Delsarte–Yudin and Cohn–Woo three-point bounds for 36 axes on ℝP⁶ with the Riesz repulsion 1/r^(3/2)

N = 36 undirected axes in ℝ⁷ act as classical particles. Two at an angle θ have the distance r = sin θ. The energy E sums 1/r^(3/2) over all 630 pairs, and E₀ is its minimum.

Bounds are rounded outwards (lower ones down, upper ones up). The percentages that pairs and triples leave or close come from the printed bounds.

With t = cos²θ, a pair has f(t) = 1/(1 − t)^(3/4). The zonal polynomials of ℝP⁶ are P₁ = (7t − 1)/6, P₂ = (33t² − 18t + 1)/16, P₃ = (143t³ − 143t² + 33t − 1)/32, P₄ = (4199t⁴ − 6188t³ + 2730t² − 364t + 7)/384, … By the addition theorem, each structure factor S_k = 1 + (1/18) Σ_pairs P_k(t) is a sum of squares. For h = Σ c_k P_k,
E = 648 c₀ − 18 h(1) + Σ_pairs (f − h) + 18 Σ_(k≥1) c_k S_k,
so E₀ ≥ 648 c₀ − 18 h(1) if h ≤ f and c₁, c₂, … ≥ 0.

Where should h touch f? The uniform moments are ⟨t^j⟩ = 1/7, 1/21, 5/231, … If S₁ to S_m vanished, a particle's 35 partners would have Σ t^j = 36⟨t^j⟩ − 1 = 29/7, 5/7, −17/77, … up to j = m. Rule m, the Gauss or Radau quadrature for these sums, puts w partners at each root t of a polynomial. As f's derivatives are nonnegative, its Hermite interpolant there is an h ≤ f. Each has c_k ≥ 0, and proves E₀ ≥ 18 Σ w f. The last column is the rule's own 1 + Σ w P_(m+1)(t), which no real configuration can make negative. All entries are calculated from the unrounded t and w.
m | polynomial | t (w) | f(t) | lower bound | S_(m+1)
1 | 245t − 29 | 0.118 (35) | 1.099 | 692.42 | −0.46
2 | t(29t − 5) | 0 (10.97), 5/29 (24.03) | 1.000, 1.152 | 695.957 | 1.5
At m = 3, 11t² + 15t − 2 has a root outside (0, 1). Rule 2 has S₄ = 1.0, S₅ = 0.68, S₆ = 1.3, S₇ = 0.80, S₈ = 1.0, and nothing negative up to k = 14, so by duality those degrees add nothing.

For an explicit h of degree 2, round the nodes to 0, 0.17, 0.17 (doubled where h is tangent). Calculated unrounded and shown to 6 decimals, f's divided differences are
order 0: 1, 1.149983, 1.149983
order 1: 0.882253, 1.039141
order 2: 0.922872
h = 1 + 0.882253t + 0.922872t(t − 0.17)
= 1 + 0.725365t + 0.922872t²
= 1.14757 + 1.053214 P₁ + 0.447453 P₂.
Here f − h = t(t − 0.17)² f⁽³⁾(ξ)/6 ≥ 0, h(1) = 2.648237 and E₀ ≥ 695.95.

Could real particles follow rule 2? Call its shells A, B. The polynomials ℓ_a = Σ ℓ_ak P_k that are 1 on shell a and 0 on the others are 0.1714 − 4.9714 P₁, 0.8286 + 4.9714 P₁. Sums of their products would be uniform averages, so a pair in shell c, at t, would carry 36 Σ ℓ_ak ℓ_bk P_k(t)/n_k − ℓ_a(1)δ_bc − ℓ_b(1)δ_ac triangles with the other sides a and b, where n_k = 1, 27 counts harmonics. The table uses the unrounded t and ℓ.
ab on c | Gram determinant (best signs) | count
AA on A | 1 | 5.166
AB on A | 0.828 | 4.806
BB on A | 0.655 | 19.223
AA on B | 0.828 | 2.194
AB on B | 0.655 | 8.777
BB on B | 0.626 | 14.251
The counts aren't all integers.

For three distinct particles x, y, z let u = x·y, v = x·z, p = y·z − uv and q = (1 − u²)(1 − v²). The zonal polynomials of the azimuths about x become Q₀ = 1, Q₁ = p, Q₂ = (6p² − q)/5, Q₃ = (8p³ − 3pq)/5, Q₄ = (80p⁴ − 48p²q + 3q²)/35, Q₅ = (24p⁵ − 20p³q + 3pq²)/7, … Averaged over triples, for i, j of the parity of k, M_k[i, j] = 34⟨u^i v^j Q_k⟩ + ⟨u^(i+j) (1 − u²)^k⟩ is positive semidefinite, by the same addition theorem, and the Gram determinant requires q ≥ p². A semidefinite program adds this up to total degree D, and interval arithmetic verifies its bound.
D | moments | nearest shells t (w) with w > 0.06, uncertified | lower bound | seconds
8 | 14 | 0 (11), 0.17 (24) | no gain | 0.2
12 | 33 | 0 (11), 0.17 (24) | no gain | 0.5
16 | 63 | 0 (11), 0.17 (24) | no gain | 1.2
20 | 107 | 0 (11), 0.17 (24) | no gain | 3.4

The best of 1000 numerical descents has, numerically, the same distances around every particle. Its pairs lie at t = 0.020 (×252), 0.184 (×378), where f = 1.016, 1.164 (at the unrounded t). Its verified energy gives 695.957 ≤ E₀ ≤ 696.071. Random positions average 737.45, so the correlation energy (the amount that the upper bound saves) is 41.38. Pairs alone leave 0.28% of the correlation energy. Triples close 0% of that at D = 8, 0% at D = 12, 0% at D = 16 and 0% at D = 20, leaving 0.28%.